H at 4 bohr from a metal, m = 1: a lower bound from the local energy, built term by term

An electron is kept in z > 0 by a hard wall, and is at distance b from a nucleus B of charge 1, fixed on the z axis at z = 4. Its distance from B's mirror image A is a. The medium behind the wall gives each charge an image of −1 times that charge. E is the lowest level with angular momentum 1 about the z axis. In atomic units, without the constant Coulomb energy between A and B,
  H = −∇²/2 + V, with V = 1/a − 1/b − 1/(4z).
A large variational calculation gives E ≈ −0.073827 (computed), and the continuum for this symmetry starts at −0.03125. The task is to prove a lower bound without a basis set.

Use the prolate spheroidal coordinates λ = (a + b)/8 and μ = (a − b)/8, and let p = λ² − μ², so that λ ≥ 1, 0 ≤ μ ≤ 1 and V = −1/(16λμ) − μ/(2p). The lowest state is unique and has no nodes beyond those that its symmetry forces, so it is χ times a function of λ and μ, where χ = x + iy. As ∇²χ = 0, ∇²(χf) = χΔf, where Δf = ∇²f + 2∇χ·∇f/χ. Then
  |∇λ|² = (λ² − 1)/(16p), |∇μ|² = (1 − μ²)/(16p), ∇λ·∇μ = 0, Δλ = λ/(4p), Δμ = −μ/(4p).

The local energy of φ = χ exp(−S) is
  W = Hφ/φ = V + ΔS/2 − |∇S|²/2.
For any state ψ of this form, integration by parts gives ⟨ψ|H − W|ψ⟩ = ∫|∇ψ − ψ∇φ/φ|²/2 ≥ 0, so E ≥ inf W (Barta's inequality). Here S must be finite inside the region. It may have cusps, but no kink across a surface, which would add a delta function to W. W is concave in the coefficients of S, so optimizing them is a convex problem with one constraint for each configuration, and only a few constraints are active. Adding a multiple of f to S changes W at the rate Δf/2 − ∇S·∇f. It can raise the best bound by at most its coefficient times the sum of these rates, weighted by the active constraints' Lagrange multipliers. Limits are for ε → 0⁺. Where W diverges, the constraint is that its leading coefficient is not negative, and the rates are those of that coefficient. The rates use the printed coefficients. Multipliers and optimized values are only computed. The multipliers add up to 1, apart from those where W diverges, and negligible ones are left out. “Proved” means that W ≥ the bound, with its denominators cleared, was verified rigorously for all configurations by Bernstein subdivision. Proved bounds are rounded down, and the gaps and their percentages come from the bounds and E as printed.

Start with S = αλ + βμ + γ ln(λμ), for which
  W = −γ(λ² − 1)/(32λ²p) − γ(1 − μ²)/(32μ²p) − 1/(16λμ) + αλ/(8p) − (β + 4)μ/(8p) − (γ/λ + α)²(λ² − 1)/(32p) − (1 − μ²)(γ/μ + β)²/(32p).
With γ = −0.4, β = −1.9 and α = 2.2, E ≥ −0.282 is proved, which leaves a gap of 0.21 to the computed E.
At the optimum, the active constraints are:
  (1) λ = 1/ε + 1, μ = 0.234ε (far away): W → −α²/32 − 15625γ²/27378 − 15625γ/27378 − 125/468, multiplier 0.75
  (2) λ = 1, μ = 0.14 (between A and B, 3.4 from B): multiplier 0.25
  (3) λ = 1 + ε, μ = 1 (at B): εW → α/16 − β/16 − 1/4, multiplier 1.1
Constraint (2) lies on λ = 1, where
  W = −γ/(32μ²) − 1/(16μ) + α/(8(1 − μ²)) − (β + 4)μ/(8(1 − μ²)) − (γ/μ + β)²/32.

Each new term comes from a scan of simple ones, with constants sized from the variational wave function. Every candidate in turn is added, with all the coefficients roughly optimized, and one is picked by how much of the gap it closes, with a penalty for a long Δf. The other candidates shown are sampled afterwards, favouring those that gain, but leaving out any that beat it or nearly tie. Pairs of the candidates shown are tried too, though some may be skipped. A pair is kept only if it looks clearly better than those tried that include the term picked and have no tiny coefficient. The search also tries dropping a term that it added earlier, or changing any constant in it. These tries are reported only when they are adopted.

Round 1. About 55 candidates are tried for a term δf, including these:
  f = 1/(5 + λ − μ), Δf = (2(λ² − μ²)/(5 + λ − μ)³ − 4(λ + μ)/(5 + λ − μ)²)/(16p).
  f = ln(1.5 + μ), Δf = ((μ² − 1)/(1.5 + μ)² − 4μ/(1.5 + μ))/(16p).
  f = μ²/(0.5 + μ²), Δf = (1 − 11μ² − 2μ⁴)/(4(1 + 2μ²)³(λ² − μ²)).
  f = ln(1 + λ + μ), Δf = (4(λ − μ)/(1 + λ + μ) + (μ² − λ²)/(1 + λ + μ)²)/(16p).
  f = ln(3 + λ + μ), Δf = (4(λ − μ)/(3 + λ + μ) + (μ² − λ²)/(3 + λ + μ)²)/(16p).
  f = λμ⁴, Δf = 3λ(μ² − 2μ⁴)/(4p).
  f = λμ/(3 + λμ), Δf = −3/(8(3 + λμ)³).
With all the coefficients optimized again:
  f | rates at (1), (2), (3) | weighted sum | best δ | bound
  1/(5 + λ − μ) | 0, 0.0047, −0.005 | −0.0043 | −84 | −0.125
  ln(1.5 + μ) | 0, 0.16, −0.025 | 0.013 | 6.3 | −0.226
  μ²/(0.5 + μ²) | 0, 0.24, −0.028 | 0.029 | 1.4 | −0.237
  ln(1 + λ + μ) | 0, 0.18, 0 | 0.045 | 1.1 | −0.239
  ln(3 + λ + μ) | 0, 0.096, 0 | 0.024 | 2.7 | −0.239
  λμ⁴ | 0, 0.010, −0.19 | −0.21 | −0.25 | −0.241
  λμ/(3 + λμ) | 0.025, 0.084, 0 | 0.040 | 9.5 | −0.141
Some of their pairs, including the one that looked best, as δf + ηg:
  f | g | best δ, η | bound
  ln(1 + λ + μ) | λμ/(3 + λμ) | 4.0, 6.9 | −0.082
  1/(5 + λ − μ) | λμ/(3 + λμ) | −34, 2.9 | −0.108
  ln(1.5 + μ) | λμ⁴ | 7.7, 0.058 | −0.224
  λμ⁴ | λμ/(3 + λμ) | −0.10, 9.1 | −0.134
Keep ln(1 + λ + μ) and λμ/(3 + λμ), so that S = αλ + βμ + γ ln(λμ) + δ ln(1 + λ + μ) + ηλμ/(3 + λμ).
With η = 6.8, δ = 4, γ = −0.93, β = −3.74 and α = 0.38, E ≥ −0.0817 is proved, which leaves a gap of 0.0079.
At the optimum, the active constraints are:
  (1) λ = 1.61, μ = 0.83 (3.1 from B): multiplier 0.59
  (2) λ = 2.33, μ = 0.26 (8.3 from B): multiplier 0.38
  (3) λ = 1, μ = 0.15 (between A and B, 3.4 from B): multiplier 0.03

Round 2. Try other constants in the term ln(1 + λ + μ), written as ln(k + λ + μ):
  k = 0.2: −0.0798
  k = 0.5: −0.0806
  k = 3: −0.0836
  k = 5: −0.0850
Keep k = 0.2, so that S = αλ + βμ + γ ln(λμ) + δ ln(0.2 + λ + μ) + ηλμ/(3 + λμ).
With η = 6.9, δ = 2, γ = −0.93, β = −3.37 and α = 0.78, E ≥ −0.08 is proved, which leaves a gap of 0.0062.
At the optimum, the active constraints are:
  (1) λ = 1.64, μ = 0.81 (3.3 from B): multiplier 0.64
  (2) λ = 2.32, μ = 0.26 (8.2 from B): multiplier 0.31
  (3) λ = 1.15, μ = 0.15 (4.0 from B): multiplier 0.05

Round 3. About 45 candidates are tried for a term ζf, including these:
  f = ln(1 + μ²), Δf = (2(1 − 5μ²)/(1 + μ²) + 4(μ⁴ − μ²)/(1 + μ²)²)/(16p).
  f = μ/(0.5 + λ), Δf = (−4μ/(0.5 + λ) − 4λμ/(0.5 + λ)² + 2μ(λ² − 1)/(0.5 + λ)³)/(16p).
  f = 1/(1.5 + μ), Δf = (4μ/(1.5 + μ)² + 2(1 − μ²)/(1.5 + μ)³)/(16p).
  f = λμ/(0.5 + λμ), Δf = −1/(2(1 + 2λμ)³).
  f = μ⁴, Δf = (3μ² − 7μ⁴)/(4p).
  f = μ⁴/λ, Δf = (6μ²/λ − μ⁴/λ³ − 15μ⁴/λ)/(8p).
  f = μ², Δf = (1 − 5μ²)/(8p).
With all the coefficients optimized again:
  f | rates at (1), (2), (3) | weighted sum | best ζ | bound
  ln(1 + μ²) | −0.027, 0.019, 0.12 | −0.0054 | −0.41 | −0.0778
  μ/(0.5 + λ) | −0.010, 0.0090, 0.15 | 0.0039 | 0.33 | −0.0790
  1/(1.5 + μ) | 0.0063, −0.0050, −0.086 | −0.0018 | −1.6 | −0.0782
  λμ/(0.5 + λμ) | −0.0118, −0.00518, 0.244 | 0.0030 | 0.27 | −0.0795
  μ⁴ | −0.020, 0.0060, 0.0099 | −0.010 | −0.035 | −0.0796
  μ⁴/λ | −0.0080, 0.0026, 0.0086 | −0.0039 | −0.039 | −0.0797
  μ² | −0.037, 0.022, 0.13 | −0.010 | −0.17 | −0.0786
Keep ln(1 + μ²), so that S = αλ + βμ + γ ln(λμ) + δ ln(0.2 + λ + μ) + ηλμ/(3 + λμ) + ζ ln(1 + μ²).
With ζ = −0.4, η = 6.6, δ = 1.9, γ = −0.999, β = −2.79 and α = 0.85, E ≥ −0.0781 is proved, which leaves a gap of 0.0043.
At the optimum, the active constraints are:
  (1) λ = 2.5, μ = 0.3 (8.8 from B): multiplier 0.537
  (2) λ = 1.6, μ = 0.83 (3.1 from B): multiplier 0.4
  (3) λ = 1, μ = 0.52 (between A and B, 1.9 from B): multiplier 0.06
  (4) λ = 1, μ = 0.06 (between A and B, 3.8 from B): multiplier 0.003

Round 4. About 40 candidates are tried for a term κf, including these:
  f = λμ/(1 + λμ), Δf = −1/(8(1 + λμ)³).
  f = μ².
  f = ln(λ² + μ²), Δf = (2 + 3λ² + 3μ²)/(8(λ² + μ²)²).
  f = ln(2 + λ²μ²), Δf = −(λ²μ² − 2)/(8(2 + λ²μ²)²).
With all the coefficients optimized again:
  f | rates at (1), (2), (3), (4) | weighted sum | best κ | bound
  λμ/(1 + λμ) | −0.00304, −0.0135, 0.0454, 0.830 | −0.0018 | −0.77 | −0.0771
  μ² | 0.018, −0.048, 0.12, 0.18 | −0.0018 | no gain (meaning under about 1% of what is left to gain)
  ln(λ² + μ²) | −0.0287, −0.0137, 0.345, 0.429 | 0.0011 | no gain
  ln(2 + λ²μ²) | 0.029, −0.032, 0.088, 0.090 | 0.0083 | 0.19 | −0.0769
Keep ln(2 + λ²μ²), so that S = αλ + βμ + γ ln(λμ) + δ ln(0.2 + λ + μ) + ηλμ/(3 + λμ) + ζ ln(1 + μ²) + κ ln(2 + λ²μ²).
With κ = 0.2, ζ = −0.74, η = 5.54, δ = 2.1, γ = −1, β = −2.48 and α = 0.85, E ≥ −0.0772 is proved, which leaves a gap of 0.0034.

So far, S = 0.85λ − 2.48μ − ln(λμ) + 2.1 ln(0.2 + λ + μ) + 5.54λμ/(3 + λμ) − 0.74 ln(1 + μ²) + 0.2 ln(2 + λ²μ²)
gives E ≥ −0.0772. The gap is 1.6% of the first one, and 7.9% of the binding energy. Optimized, all the terms give −0.0769, and leaving out one that was added earlier would give:
  without ln(0.2 + λ + μ): −0.131
  without λμ/(3 + λμ): −0.0901
  without ln(1 + μ²): −0.0798

The search went further. Those steps are left out, as each gained little or was not proved, but they did lead to a better bound. The best one proved is E ≥ −0.0764, which leaves a gap of 0.0026, and comes from
  S = 0.84λ − 3.603μ − ln(λμ) + 2.57 ln(0.2 + λ + μ) + 5.93λμ/(3 + λμ) − 0.6 ln(1 + μ²) + 0.12 ln(2 + λ²μ²) + 13/(5 + λ − μ) + 0.26λμ.